A lower bound from overlapping impurity models for a 15-site piece of the square lattice in the Hubbard model

The sites, with one orbital each, lie on a square grid:

     1   2   3   4
 5   6       7   8   9  10
11  12      13  14  15

The 18 nearest-neighbour bonds are 1–2–3–4, 5–6, 7–8–9–10, 11–12, 13–14–15, 1–6, 3–7, 4–8, 5–11, 6–12, 7–13, 8–14 and 9–15. The Hamiltonian is H = −t Σ hᵢⱼ + Σ εᵢnᵢ + U Σ nᵢ↑nᵢ↓, where hᵢⱼ = Σσ (c†ᵢσ cⱼσ + h.c.) hops along a bond. Here t = 1 and U = 6, so energies are in units of t. The site energy εᵢ is −3 on sites 5 and 12, and 0 elsewhere.

We bound E₀, the lowest energy of this finite lattice model with 10 electrons, by writing H as small impurity models plus free electrons.

Bounds are rounded outwards (lower ones down, upper ones up). Gaps and their percentages come from the printed numbers.

The one-electron levels are −4.028, −3, −2.744, −1.793, −1.271, −1.025, −0.394, −0.312, 0.264, 0.391, 0.739, 1.112, 1.467, 1.849 and 2.745, so 10 free electrons close a shell below a gap of 0.246. The best determinant found, with Sᶻ = 1, gives −15.619 and a matrix-product state of bond dimension 320 gives E₀ ≤ −17.500. The difference, 1.881, serves as the correlation energy.

Let P be the spin-summed density matrix of free electrons at a temperature τ. For τ = 2, the best of seven tried for single sites, the chemical potential is −2.03 and the occupations, each rounded from its full value, are 1.46, 1.24, 1.18, 0.94, 0.81, 0.75, 0.61, 0.60, 0.48, 0.46, 0.40, 0.34, 0.30, 0.25 and 0.17. In P, site i is tied to just one other orbital, its bath fᵢ ∝ Σ Pᵢⱼcⱼ over j ≠ i. Since 6n↑n↓ = 3(n − 1)² + 3(n − 1), we take from H, for each site, the two-orbital piece 3(nᵢ − 1)² − vΣσ(c†ᵢσfᵢσ + h.c.) + a(nᵢ − 1) + b(Σσ f†ᵢσfᵢσ − 1), with fᵢ normalized. What remains has no interaction, and the lowest energies of all the parts add up to a lower bound, although the fᵢ overlap. A piece's lowest energy is taken over all electron numbers. Below, fᵢ is row i of 100P, rounded and without its smallest entries, for the first of the equivalent sites; v, a and b are tuned; and the slack is the piece's mean in the symmetry-averaged trial state less its bound.

sites | fᵢ ∝ | v | a | b | energy ≥ | slack
1 | 19c₂ + 19c₆ + 2c₃ | 0.74 | 3.14 | 0.4 | −1.0214 | 0.123
2 | 19c₁ + 19c₃ + 2c₄ + 2c₆ + 2c₇ | 0.67 | 3.09 | 0.35 | −0.9055 | 0.126
3 | 19c₂ + 19c₄ + 19c₇ + 4c₈ + 2c₁ + 2c₁₃ | 0.86 | 3.02 | 0.49 | −1.1466 | 0.128
4 | 19c₃ + 19c₈ + 4c₇ + 2c₂ + 2c₉ + 2c₁₄ | 0.61 | 3.16 | 0.31 | −0.8530 | 0.143
5, 12 | 22c₆ + 22c₁₁ | 0.64 | 0.43 | 0.34 | −0.4746 | 0.202
6 | 22c₅ + 22c₁₂ + 19c₁ + 2c₂ + 2c₁₁ | 0.54 | 2.9 | 0.27 | −0.6594 | 0.141
7 | 19c₃ + 19c₁₃ + 18c₈ + 4c₄ + 4c₁₄ + 2c₂ + 2c₉ | 0.79 | 3.02 | 0.44 | −1.0475 | 0.144
8 | 19c₄ + 18c₇ + 18c₉ + 18c₁₄ + 4c₃ + 4c₁₃ + 4c₁₅ + 2c₁₀ | 0.97 | 3 | 0.56 | −1.2943 | 0.115
9 | 19c₁₀ + 19c₁₅ + 18c₈ + 4c₁₄ + 2c₄ + 2c₇ | 0.89 | 2.95 | 0.5 | −1.1639 | 0.156
10 | 19c₉ + 2c₈ + 2c₁₅ | 0.46 | 3.24 | 0.22 | −0.6925 | 0.121
11 | 22c₅ + 22c₁₂ + 2c₆ | 0.51 | 3.2 | 0.25 | −0.7380 | 0.199
13 | 19c₇ + 19c₁₄ + 4c₈ + 2c₃ + 2c₁₅ | 0.64 | 3.13 | 0.33 | −0.8807 | 0.179
14 | 19c₁₃ + 19c₁₅ + 18c₈ + 4c₇ + 4c₉ + 2c₄ | 0.83 | 3.05 | 0.46 | −1.1113 | 0.142
15 | 19c₉ + 19c₁₄ + 4c₈ + 2c₁₀ + 2c₁₃ | 0.68 | 3.15 | 0.36 | −0.9431 | 0.121

The 15 pieces add up to at least −13.4064. H's one-body matrix less theirs has eigenvalues e = −4.358, −4.293, −3.654, −3.464, −3.430 (twice), −3.425, −3.419, −3.404, −3.388, −3.361, −3.351, −3.324, −3.147 and −3.083, and the remainder is Σ e(n − 1) over those orbitals, plus Σεᵢ + (U/2)(10 − 15) = −21. With 10 electrons Σ e(n − 1) is at least 14.132, so E₀ ≥ −21 + 14.132 − 13.4064 = −20.2744. The 15 pieces' slacks add up to 2.242, which is 81% of the 2.7744 between this and the upper bound. The pieces take so much hopping that the gap at the Fermi level shrinks from 0.246 to almost nothing in the remainder.

With P unrounded, τ sets how far the baths reach. A piece can also be a bond with its baths (orthogonalized to it and each other), any one-body terms and tuned shares of U. Each bound is found and verified in about 0.4 s for sites and 2.3 s for bonds, and gaps are shares of the correlation energy.

τ | neighbours' share of Σ Pᵢⱼ², i ≠ j | E₀ ≥ from 15 sites | gap | E₀ ≥ from 18 bonds | gap
0.1 | 72% | −21.049 | 189% | −19.338 | 98%
0.2 | 75% | −20.834 | 177% | −19.183 | 89%
0.3 | 78% | −20.734 | 172% | −19.058 | 83%
0.5 | 84% | −20.612 | 165% | −18.863 | 72%
0.7 | 89% | −20.495 | 159% | −18.762 | 67%
1 | 93% | −20.341 | 151% | −18.747 | 66%
2 | 98% | −20.193 | 143% | −18.873 | 73%

Without baths, the bounds and gaps are −22.824 (283%) for sites, −21.526 (214%) for bonds, −20.214 (144%) for triples and −19.049 (82%) for connected sets of four. At best, −18.747 ≤ E₀ ≤ −17.500. At other U, the best of those temperatures give:

U | best determinant | E₀ ≤ | τ | E₀ ≥ from sites | gap | τ | E₀ ≥ from bonds | gap
0.5 | −24.4362 | −24.4653 | 0.1 | −24.6054 | 481% | 0.1 | −24.5204 | 189%
1 | −23.224 | −23.337 | 0.1 | −23.686 | 309% | 0.1 | −23.494 | 139%
2 | −20.926 | −21.304 | 0.3 | −22.097 | 210% | 0.5 | −21.721 | 110%
4 | −17.324 | −18.687 | 2 | −20.872 | 160% | 0.7 | −19.658 | 71%
8 | −14.752 | −16.767 | 2 | −19.825 | 152% | 1 | −18.225 | 72%